Bounds on the lowest ²A₁ and ⁴B₂ levels of CH₂⁵⁺ (isosceles triangle with apex angle 120°, R = 1.5 bohr)

Three electrons move in the continuum around fixed nuclei: H(1) and H(2) are each a distance R from C, at an angle of 120°, where R = 1.5. In atomic units Ĥ = h₁ + h₂ + h₃ + 1/r₁₂ + 1/r₁₃ + 1/r₂₃, with h = −∇²/2 − 1/r_H(1) − 6/r_C − 1/r_H(2). Energies omit the nuclear repulsion, 2·6/1.5 + 1/2.598 ≈ 8.385. The point group is C2v, with H(1) at (0, 1.30, −0.56), C at (0, 0, 0.19) and H(2) at (0, −1.30, −0.56). In each of the sectors ²A₁ (totally symmetric) and ⁴B₂ (transforming like y), the levels are E₀ ≤ E₁ ≤ …, with each multiplet counted once. Enclose E₀.

Bounds are rounded outwards (lower ones and ρ down, upper ones up). Percentage gaps come from the printed numbers.

The simplest bound unites the centres. With the hydrogen-like g_A = −∇²/2 − 8/r_A, h = (1/8)g_H(1) + (3/4)g_C + (1/8)g_H(2), so dropping the repulsion and filling each g's shells gives at least −72 for doublets (1s² 2s) and −48 for quartets (1s 2s 2p). The states of h below −1.54 are counted by the eigenvalues above 1 of its Birman–Schwinger kernel. Expanding that in 1950 Sturmians, with a bound on the rest, shows that eigenvalue number 31 is at most 0.937, so there are only 30: 13×a₁ + 7×b₂ + 7×b₁ + 3×a₂. Gaussian orbitals |i⟩ approximate those, and 4×b₂ + 7×a₁ + 3×b₁ + a₂ more allow for correlation. Bounds on their residuals prove h ≥ Σ eᵢ|i⟩⟨i| − 1.54(1 − P), where P projects on all 45. These are the main ones used below, with their radius about the centre of charge, their mean inverse distance from each kind of centre (which shows where they sit) and their e:

orbital | √⟨r²⟩ | ⟨1/r_H(1)⟩ | ⟨1/r_C⟩ | e
1a₁ | 0.343 | 0.67 | 6.00 | −19.338
2a₁ | 0.939 | 0.80 | 1.47 | −6.058
1b₂ | 0.944 | 0.77 | 1.45 | −5.984
1b₁ | 0.903 | 0.63 | 1.53 | −5.746
3a₁ | 1.1 | 0.56 | 1.53 | −5.613
2b₂ | 1.6 | 0.95 | 0.84 | −3.670
4a₁ | 1.6 | 0.91 | 0.82 | −3.551
5a₁ | 1.7 | 0.63 | 0.77 | −3.207
1a₂ | 1.6 | 0.61 | 0.74 | −3.153

Without repulsion a configuration has its bare energy, the sum of its e. Bazley's projection restores part of the repulsion: by Cauchy–Schwarz, 1/r₁₂ is at least the operator that is (Q r₁₂ Q)⁻¹ on a set Q of orbital pairs and 0 elsewhere. One use of it is to split Ĥ into pairs, as half the sum of hᵢ + hⱼ + 2/rᵢⱼ. Each term is then above −23.267 (³A₁) as a triplet and −32.157 (¹A₁) as a singlet. That gives (3/4)(−23.267 − 32.157) ≥ −41.568 for doublets, which have on average 3/2 pairs of each kind, and (3/2)(−23.267) ≥ −34.901 for quartets, whose three pairs are all triplets. With the three projected repulsions kept together, a state with an electron outside P is only known to lie above the other two electrons' bound plus that electron's −1.54. That is a ceiling on the bounds, at −35.316 − 1.54 = −36.856 for doublets and −24.269 − 1.54 = −25.809 for quartets. With all pairs in Q, the sectors with the lowest bounds are:

sector | lowest configuration | bare | configurations | E₀ ≥
²A₁ | (1a₁)² 2a₁ | −19.338 − 19.338 − 6.058 = −44.734 | 8280 | −39.191
²B₂ | (1a₁)² 1b₂ | −19.338 − 19.338 − 5.984 = −44.660 | 7716 | −38.969
²B₁ | (1a₁)² 1b₁ | −19.338 − 19.338 − 5.746 = −44.422 | 7460 | −38.585
²A₂ | (1a₁)² 1a₂ | −19.338 − 19.338 − 3.153 = −41.829 | 6904 | −37.176
⁴B₂ | 1a₁ 2a₁ 1b₂ | −19.338 − 6.058 − 5.984 = −31.380 | 3616 | −28.340
⁴B₁ | 1a₁ 2a₁ 1b₁ | −19.338 − 6.058 − 5.746 = −31.142 | 3510 | −27.994
⁴A₁ | 1a₁ 2a₁ 3a₁ | −19.338 − 6.058 − 5.613 = −31.009 | 3700 | −27.970
⁴A₂ | 1a₁ 1b₂ 1b₁ | −19.338 − 5.984 − 5.746 = −31.068 | 3364 | −27.736

The next bare energies in ²A₁ are (1a₁)² 3a₁ at −44.289, (1a₁)² 4a₁ at −42.227 and (1a₁)² 5a₁ at −41.883. The next bare energies in ⁴B₂ are 1a₁ 1b₂ 3a₁ at −30.935, 1a₁ 2a₁ 2b₂ at −29.066 and 1a₁ 1b₂ 4a₁ at −28.873. With Q limited to pairs of the lowest orbitals (46 s in all), the ceiling and the first two levels' bounds are:

orbitals | ²A₁ ceiling | E₀ ≥ | E₁ ≥ | ⁴B₂ ceiling | E₀ ≥ | E₁ ≥
2 | −37.428 | −41.502 | −39.901 | −26.863 | −30.937 | −30.371
3 | −37.426 | −41.500 | −39.897 | −26.625 | −29.850 | −28.623
4 | −37.423 | −41.497 | −39.893 | −26.492 | −29.850 | −28.623
6 | −37.388 | −39.885 | −39.400 | −25.930 | −28.565 | −27.959
9 | −37.373 | −39.839 | −39.223 | −25.897 | −28.532 | −27.946
13 | −37.365 | −39.817 | −39.210 | −25.887 | −28.498 | −27.918
30 | −37.341 | −39.777 | −39.141 | −25.875 | −28.473 | −27.865
37 | −37.246 | −39.637 | −38.997 | −25.840 | −28.407 | −27.792
45 | −36.856 | −39.191 | −38.544 | −25.809 | −28.340 | −27.711

For a normalized ψ of K symmetrized correlated Gaussians, λ = ⟨Ĥ⟩ is an upper bound and r = (Ĥ − λ)ψ is the residual. If λ < ρ ≤ E₁, then (Ĥ − E₀)(Ĥ − ρ) ≥ 0, which gives Temple's E₀ ≥ λ − ‖r‖²/(ρ − λ). Even with half its kinetic energy, h is certified to stay above −40. So with T the electrons' kinetic energy and any s > 0, Ĥ + c ≥ (T + s)/2 for c = 120 + s/2. Dividing the product by Ĥ + c discounts the residual's short wavelengths, and gives the weighted bound E₀ ≥ λ − μ(ρ + c)/(ρ − λ) for a certified μ ≥ 2⟨r|(T + s)⁻¹|r⟩. Both norms are rounded up far enough to cover the rounding of λ.

²A₁ has ρ = −38.55, s = 50 and c = 145:

K | λ | ‖r‖² | μ | Temple's bound | weighted bound | seconds
2 | −38.085 | 648 | 1.45 | no bound | no bound | 0.2
4 | −38.647 | 442 | 0.419 | −4595.4 | −498.468 | 0.4
8 | −38.829 | 224 | 0.121 | −841.7 | −84.996 | 0.9
16 | −38.892 | 174 | 0.0552 | −547.7 | −56.074 | 2.4
32 | −38.919 | 104 | 0.0166 | −320.8 | −43.708 | 6.7
64 | −38.927 | 51.1 | 0.00334 | −174.5 | −39.871 | 25
128 | −38.928 | 26.3 | 0.000639 | −108.6 | −39.108 | 96

In the last row ρ − λ = 0.378, so the weighted bound subtracts 0.000639·106.45/0.378 ≤ 0.180.

⁴B₂ has ρ = −27.711, s = 50 and c = 145:

K | λ | ‖r‖² | μ | Temple's bound | weighted bound | seconds
2 | −27.504 | 396 | 1.05 | no bound | no bound | 0.2
4 | −28.022 | 285 | 0.333 | −944.5 | −153.608 | 0.5
8 | −28.199 | 187 | 0.116 | −411.4 | −56.080 | 1.0
16 | −28.275 | 123 | 0.0483 | −246.4 | −38.320 | 2.6
32 | −28.304 | 58.1 | 0.0143 | −126.3 | −31.133 | 8.0
64 | −28.312 | 41.5 | 0.00436 | −97.4 | −29.163 | 27
128 | −28.315 | 26.6 | 0.00131 | −72.4 | −28.570 | 89

In the last row ρ − λ = 0.604, so the weighted bound subtracts 0.00131·117.289/0.604 ≤ 0.255.

Here are the lower bounds together. In brackets is each one's gap to the best upper bound, relative to the ionization energy (the ion's ground energy, from a separate trial function, less this level's upper bound: −35.074 + 38.928 = 3.854 for ²A₁) and the mean electron repulsion (2.766 for ⁴B₂).

method | ²A₁ | ⁴B₂
united centres | −72 (858%) | −48 (712%)
bare | −44.734 (151%) | −31.380 (111%)
pairs | −41.568 (69%) | −34.901 (238%)
Bazley, 45 orbitals | −39.191 (6.8%) | −28.340 (0.90%)
Temple | −108.6 (1808%) | −72.4 (1594%)
weighted | −39.108 (4.7%) | −28.570 (9.2%)
E₀ ∈ | [−39.108, −38.928] | [−28.340, −28.315]

⁴B₂ − ²A₁ is in [10.588, 10.793], and the first row whose bound on ⁴B₂ proves that order is "bare". Adding at least 8.384 for the centres puts ²A₁ above −30.724, at least 2.123 above separated ground-state C⁴⁺ + H + H⁺ (at most −(6 − 5/16)² − 1/2 ≤ −32.847, by a screened 1s² trial function). With only ²B₂ ≥ −38.969 from Bazley's projection, this does not prove ²A₁ to be the lowest doublet. The lowest quartet is ⁴B₂, as the same methods give ⁴B₁ ≥ −27.994, ⁴A₁ ≥ −27.970 and ⁴A₂ ≥ −27.736. The last trial functions have these means, which are not bounds (Σ runs over the electrons or their pairs, and equivalent centres are averaged):

state | kinetic energy | r₁₂ | Σ1/rᵢⱼ | Σ1/r_H(1) | Σ1/r_C
²A₁ | 34.864 | 0.974 | 5.357 | 2.170 | 12.468
⁴B₂ | 23.857 | 1.35 | 2.766 | 2.314 | 8.385